Order of two Bloch levels at M in a hexagonal lattice with plane group p31m

A particle in the infinite continuum has H = −∇² + V, with

V = 0.6 C₁ + 0.8 C₂ + 0.4 C₃
C₁ = cos(2x − y) + cos(x − 2y) + cos(x + y)
C₂ = sin(2x − y) − sin(x − 2y) − sin(x + y)
C₃ = sin(3x − 2y) + sin(3x − y) − sin(2x − 3y) − sin(2x + y) − sin(x − 3y) − sin(x + 2y)

The coordinates are the phases bᵢ·r of the cell's reciprocal basis, so ∇² = ∂x² + ∂x∂y + ∂y², with energies in units of ħ²b₁²/2m. Reciprocal vectors G = (h, j) have integer entries, and |G|² = h² + hj + j².

At Bloch vector k = (1/2, 0), sector A is odd under (x, y) → (−x, −x + y). Sector B is even under (−x, −x + y). Bound their lowest levels, E_A and E_B, and Δ = E_B − E_A.

Bounds are rounded outwards (lower ones down, upper ones up), and each term in a sum's upper bound is rounded up. Percentages, and bounds on Δ for this V, come from the printed numbers.

Term by term V ≥ −(0.6×3 + 0.8×3 + 0.4×6) = −6.6, and subdividing the cell proves V ≥ v = −3.87.

Sector A has symmetrized waves of kinetic energy 0.25, 1.75, 1.75, …, of which eleven are needed.

function | kinetic energy t | mean square
f₁ = sin(x/2) | 0.25 | 1/2
f₂ = cos(3x/2 − y) − cos(x/2 + y) | 1.75 | 1
f₃ = sin(3x/2 − y) + sin(x/2 + y) | 1.75 | 1
f₄ = cos(3x/2 − 2y) − cos(x/2 − 2y) | 3.25 | 1
f₅ = sin(3x/2 − 2y) − sin(x/2 − 2y) | 3.25 | 1
f₆ = cos(5x/2 − y) − cos(3x/2 + y) | 4.75 | 1
f₇ = sin(5x/2 − y) + sin(3x/2 + y) | 4.75 | 1
f₈ = cos(5x/2 − 2y) − cos(x/2 + 2y) | 5.25 | 1
f₉ = cos(5x/2 − 3y) − cos(x/2 − 3y) | 7.75 | 1
f₁₀ = cos(7x/2 − 2y) − cos(3x/2 + 2y) | 9.25 | 1
f₁₁ = cos(7x/2 − y) − cos(5x/2 + y) | 9.75 | 1

C₁f₁ = −(1/2) f₃ + (1/2) f₅ + (1/2) f₇
C₂f₁ = (1/2) f₂ + (1/2) f₄ − (1/2) f₆
C₃f₁ = (1/2) f₆ + (1/2) f₈ + (1/2) f₉ − (1/2) f₁₀ − (1/2) f₁₁
Vf₁ = 0.4 f₂ − 0.3 f₃ + 0.4 f₄ + 0.3 f₅ − 0.2 f₆ + 0.3 f₇ + 0.2 f₈ + 0.2 f₉ − 0.2 f₁₀ − 0.2 f₁₁

So f₁ has energy θ = 0.25, and squared couplings (after normalization) w₂ = 0.4²×2 = 0.32, w₃ = 0.3²×2 = 0.18, w₄ = 0.4²×2 = 0.32, w₅ = 0.3²×2 = 0.18, w₆ = 0.2²×2 = 0.08, w₇ = 0.3²×2 = 0.18, w₈ = 0.2²×2 = 0.08, w₉ = 0.2²×2 = 0.08, w₁₀ = 0.2²×2 = 0.08 and w₁₁ = 0.2²×2 = 0.08. W = V − v is nonnegative with mean 3.87 in f₁, so Cauchy–Schwarz gives W ≥ |Wf₁⟩⟨Wf₁|/⟨f₁, Wf₁⟩ (Aronszajn). This rank-one term lifts the lowest level of −∇² + v from −3.62 to at least E, for any E between that and the next level, −2.12, at which Σ w/(t + v − E) ≤ 3.87²/(E + 3.62) − 3.87. At E = −2.21 the left side is 0.5/0.09 + 0.5/1.59 + 0.26/3.09 + 0.08/3.59 + 0.08/6.09 + 0.08/7.59 + 0.08/8.09 ≤ 5.556 + 0.315 + 0.085 + 0.023 + 0.014 + 0.011 + 0.010 = 6.014 and the right is at least 6.751, so E_A ≥ −2.21. V averages −0.3 in f₂, so f₁ + u f₂ has energy (0.25 + 1.6 u + 2.9 u²)/(1 + 2 u²), and u = −0.28 gives E_A ≤ 0.03.

Sector B starts at t = 0.25, 0.75, 0.75, …, of which twelve are needed.

function | t | mean square
g₁ = cos(x/2) | 0.25 | 1/2
g₂ = cos(3x/2 − y) + cos(x/2 + y) | 1.75 | 1
g₃ = sin(3x/2 − y) − sin(x/2 + y) | 1.75 | 1
g₄ = cos(3x/2 − 2y) + cos(x/2 − 2y) | 3.25 | 1
g₅ = sin(3x/2 − 2y) + sin(x/2 − 2y) | 3.25 | 1
g₆ = cos(5x/2 − y) + cos(3x/2 + y) | 4.75 | 1
g₇ = sin(5x/2 − y) − sin(3x/2 + y) | 4.75 | 1
g₈ = sin(5x/2 − 2y) − sin(x/2 + 2y) | 5.25 | 1
g₉ = sin(3x/2 − 3y) | 6.75 | 1/2
g₁₀ = sin(5x/2 − 3y) + sin(x/2 − 3y) | 7.75 | 1
g₁₁ = sin(7x/2 − 2y) − sin(3x/2 + 2y) | 9.25 | 1
g₁₂ = sin(7x/2 − y) − sin(5x/2 + y) | 9.75 | 1

C₁g₁ = (1/2) g₂ + (1/2) g₄ + (1/2) g₆
C₂g₁ = (1/2) g₃ − (1/2) g₅ + (1/2) g₇
C₃g₁ = (1/2) g₇ + (1/2) g₈ − g₉ − (1/2) g₁₀ + (1/2) g₁₁ + (1/2) g₁₂
Vg₁ = 0.3 g₂ + 0.4 g₃ + 0.3 g₄ − 0.4 g₅ + 0.3 g₆ + 0.6 g₇ + 0.2 g₈ − 0.4 g₉ − 0.2 g₁₀ + 0.2 g₁₁ + 0.2 g₁₂

Here θ = 0.25, and w₂ = 0.3²×2 = 0.18, w₃ = 0.4²×2 = 0.32, w₄ = 0.3²×2 = 0.18, w₅ = 0.4²×2 = 0.32, w₆ = 0.3²×2 = 0.18, w₇ = 0.6²×2 = 0.72, w₈ = 0.2²×2 = 0.08, w₉ = 0.4² = 0.16, w₁₀ = 0.2²×2 = 0.08, w₁₁ = 0.2²×2 = 0.08 and w₁₂ = 0.2²×2 = 0.08. Now W has mean 3.87, and E = −3.13 lies between −3.62 and −3.12. The sum is 0.5/1.01 + 0.5/2.51 + 0.9/4.01 + 0.08/4.51 + 0.16/6.01 + 0.08/7.01 + 0.08/8.51 + 0.08/9.01 ≤ 0.496 + 0.200 + 0.225 + 0.018 + 0.027 + 0.012 + 0.010 + 0.009 = 0.997, against 3.87²/0.49 − 3.87 ≥ 26.695, so E_B ≥ −3.13. V averages −0.3 in g₃, so g₁ + u g₃ has energy (0.25 + 1.6 u + 2.9 u²)/(1 + 2 u²), and u = −0.28 gives E_B ≤ 0.03.

So far −3.16 ≤ Δ ≤ 2.24, which leaves the order open. Now let P project on a sector's n functions of least kinetic energy, listed above or not. Ritz's upper bound ignores the rest. Schur's lower bound keeps the couplings to them, but lowers V to −3.87 among them. Aronszajn's lowers W = V + 3.87 ≥ 0 to WP(PWP)⁻¹PW, and also bounds the second level, which Temple's inequality needs.

sector | n | Ritz (upper) | Schur | Aronszajn | Temple | (upper − best lower)/splitting | time
A | 1 | 0.25 | −2.35 | −2.21 | no bound | 5844% | 17 ms
A | 3 | −0.15 | −1.67 | −1.63 | no bound | 3516% | 7 ms
A | 8 | −0.42 | −0.72 | −0.66 | −1.17 | 570% | 14 ms
A | 19 | −0.569 | −0.585 | −0.584 | −0.667 | 36% | 7 ms
A | 43 | −0.58068 | −0.58092 | −0.58092 | −0.58398 | 0.57% | 9 ms
A | 95 | −0.58089382 | −0.58089389 | −0.58089389 | −0.58089567 | 0.00017% | 16 ms
B | 1 | 0.25 | −3.13 | −3.13 | no bound | 8030% | 7 ms
B | 3 | 0.25 | −2.38 | −2.21 | no bound | 5844% | 7 ms
B | 8 | −0.30 | −1.05 | −0.88 | no bound | 1378% | 10 ms
B | 19 | −0.592 | −0.634 | −0.631 | −5.913 | 93% | 15 ms
B | 45 | −0.62269 | −0.62304 | −0.62302 | −0.69021 | 0.78% | 16 ms
B | 103 | −0.62298619 | −0.62298626 | −0.62298626 | −0.62301461 | 0.00017% | 42 ms

Hence −0.04209244 ≤ Δ ≤ −0.04209230, and B is lower. Among all the levels at this k (uncertified), E_A is band 2 and E_B is band 1.

First-order perturbation theory gives Δ = 0, missing the splitting. Second order gives 0.25 − 0.5/1.5 − 0.5/3 − 0.26/4.5 − 0.08/5 − 0.08/7.5 − 0.08/9 − 0.08/9.5 ≈ −0.3518 for A, which is provably too high, by about 544% of |Δ|. For B it gives 0.25 − 0.5/1.5 − 0.5/3 − 0.9/4.5 − 0.08/5 − 0.16/6.5 − 0.08/7.5 − 0.08/9 − 0.08/9.5 ≈ −0.5186, which is provably too high, by about 248% of |Δ|.

By Hellmann–Feynman, ⟨C⟩ is a level's slope in that term's amplitude. Every term has mean 0 in f₁ and g₁. The means in the converged states are uncertified, and the last column is proved.

term | mean in state A | in state B | Δ without the term
C₁ | −0.73 | −0.68 | [−0.0938, −0.0937]
C₂ | −1.23 | −1.20 | [−0.0148, −0.0147]
C₃ | −0.61 | −0.72 | [−0.000001, 0.000001]